Nine impenetrable particles of unequal masses

Point particles of masses 3, 1, 3, 4, 1, 4, 4, 3 and 3 keep that order in a hard box of length 1. H = −Σ(1/mᵢ)∂ᵢ², and ψ vanishes at every contact, so this is a billiard in a 9-simplex. Bound its ground energy E, in units of π².

Bounds are rounded outwards (lower ones down, upper ones up). Percentages come from the printed bounds.

Equal masses m are free fermions with E = 285/m, and adding mass lowers E, so 285/4 ≤ E ≤ 285.

Let s₀, …, s₉ be the gaps. Their product φ is positive, and its local energy Hφ/φ, whose minimum is a lower bound (Barta), is 2/(3s₀s₁) + 2/(s₁s₂) + 2/(3s₂s₃) + 1/(2s₃s₄) + 2/(s₄s₅) + 1/(2s₅s₆) + 1/(2s₆s₇) + 2/(3s₇s₈) + 2/(3s₈s₉). Apply AM–GM with the weights (5, 7, 4, 3, 8, 3, 4, 4, 6)/44. The resulting monomial is least at s = (5, 12, 11, 7, 11, 11, 7, 8, 10, 6)/88, so π²E ≥ 8×44³/(5⁵·6⁶·7²¹·8¹⁶·10¹⁰·11³³·12²⁶·15⁵·16⁴·18⁶)^(1/44), or E ≥ 72.70.

Dropping the kinetic energy of every (k + 1)-th particle turns it into a wall that may stand anywhere. A block between walls costs e/length², and by Hölder the blocks together cost at least (Σ∛e)³. Unequal blocks are triangles and tetrahedra, certified by finite elements. Their e and all cube roots are rounded down.

k | frozen particles | blocks' masses and e | cost
1 | 1, 3, 5, 7, 9 | (1) 1; (4) 1/4; (4) 1/4; (3) 1/3 | (1 + 0.629 + 0.629 + 0.693)³ ≥ 25.69
1 | 2, 4, 6, 8 | (3) 1/3; (3) 1/3; (1) 1; (4) 1/4; (3) 1/3 | (0.693 + 0.693 + 1 + 0.629 + 0.693)³ ≥ 50.98
2 | 1, 4, 7 | (1, 3) 3.111; (1, 4) 2.812; (3, 3) 5/3 | (1.459 + 1.411 + 1.185)³ ≥ 66.67
2 | 2, 5, 8 | (3) 1/3; (3, 4) 1.450; (4, 4) 5/4; (3) 1/3 | (0.693 + 1.131 + 1.077 + 0.693)³ ≥ 46.42
2 | 3, 6, 9 | (3, 1) 3.111; (4, 1) 2.812; (4, 3) 1.450 | (1.459 + 1.411 + 1.131)³ ≥ 64.04
3 | 1, 5, 9 | (1, 3, 4) 6.752; (4, 4, 3) 3.888 | (1.890 + 1.572)³ ≥ 41.49
3 | 2, 6 | (3) 1/3; (3, 4, 1) 6.896; (4, 3, 3) 4.237 | (0.693 + 1.903 + 1.618)³ ≥ 74.83
3 | 3, 7 | (3, 1) 3.111; (4, 1, 4) 6.027; (3, 3) 5/3 | (1.459 + 1.819 + 1.185)³ ≥ 88.89
3 | 4, 8 | (3, 1, 3) 7.028; (1, 4, 4) 6.327; (3) 1/3 | (1.915 + 1.849 + 0.693)³ ≥ 88.53

Each particle moves in k of its k + 1 rows, so E ≥ 25.69 + 50.98 ≥ 76.67, E ≥ (66.67 + 46.42 + 64.04)/2 ≥ 88.56 and E ≥ (41.49 + 74.83 + 88.89 + 88.53)/3 ≥ 97.91. From above, try Πsᵃ, with a power a for each gap.

gap | adjacent Σ1/m | a | Σ(1/m)/(2a − 1) | mean s
s₀ | 1/3 | 5/4 | 2/9 | 3.5/39.5 = 0.089
s₁ | 1/3 + 1 = 4/3 | 7/4 | 8/15 | 4.5/39.5 = 0.114
s₂ | 1 + 1/3 = 4/3 | 7/4 | 8/15 | 4.5/39.5 = 0.114
s₃ | 1/3 + 1/4 = 7/12 | 5/4 | 7/18 | 3.5/39.5 = 0.089
s₄ | 1/4 + 1 = 5/4 | 7/4 | 1/2 | 4.5/39.5 = 0.114
s₅ | 1 + 1/4 = 5/4 | 7/4 | 1/2 | 4.5/39.5 = 0.114
s₆ | 1/4 + 1/4 = 1/2 | 5/4 | 1/3 | 3.5/39.5 = 0.089
s₇ | 1/4 + 1/3 = 7/12 | 5/4 | 7/18 | 3.5/39.5 = 0.089
s₈ | 1/3 + 1/3 = 2/3 | 3/2 | 1/3 | 4/39.5 = 0.101
s₉ | 1/3 | 5/4 | 2/9 | 3.5/39.5 = 0.089

With Σ(2a + 1) = 39.5 and the fourth column's sum, Dirichlet's integral gives π²E ≤ 38.5×37.5×(178/45)/4. A polynomial factor improves on it:

degree | terms | E ≤ | excess over 97.91 | time
0 | 1 | 144.7 | 48% | 7 ms
1 | 10 | 141.8 | 45% | 8 ms
2 | 55 | 131.3 | 34% | 10 ms
3 | 220 | 128.2 | 31% | 0.1 s

So 97.91 ≤ E ≤ 128.2, where the lower bound is that of k = 3. The last trial state has the mean gaps (0.078, 0.120, 0.121, 0.093, 0.118, 0.118, 0.088, 0.091, 0.096, 0.077).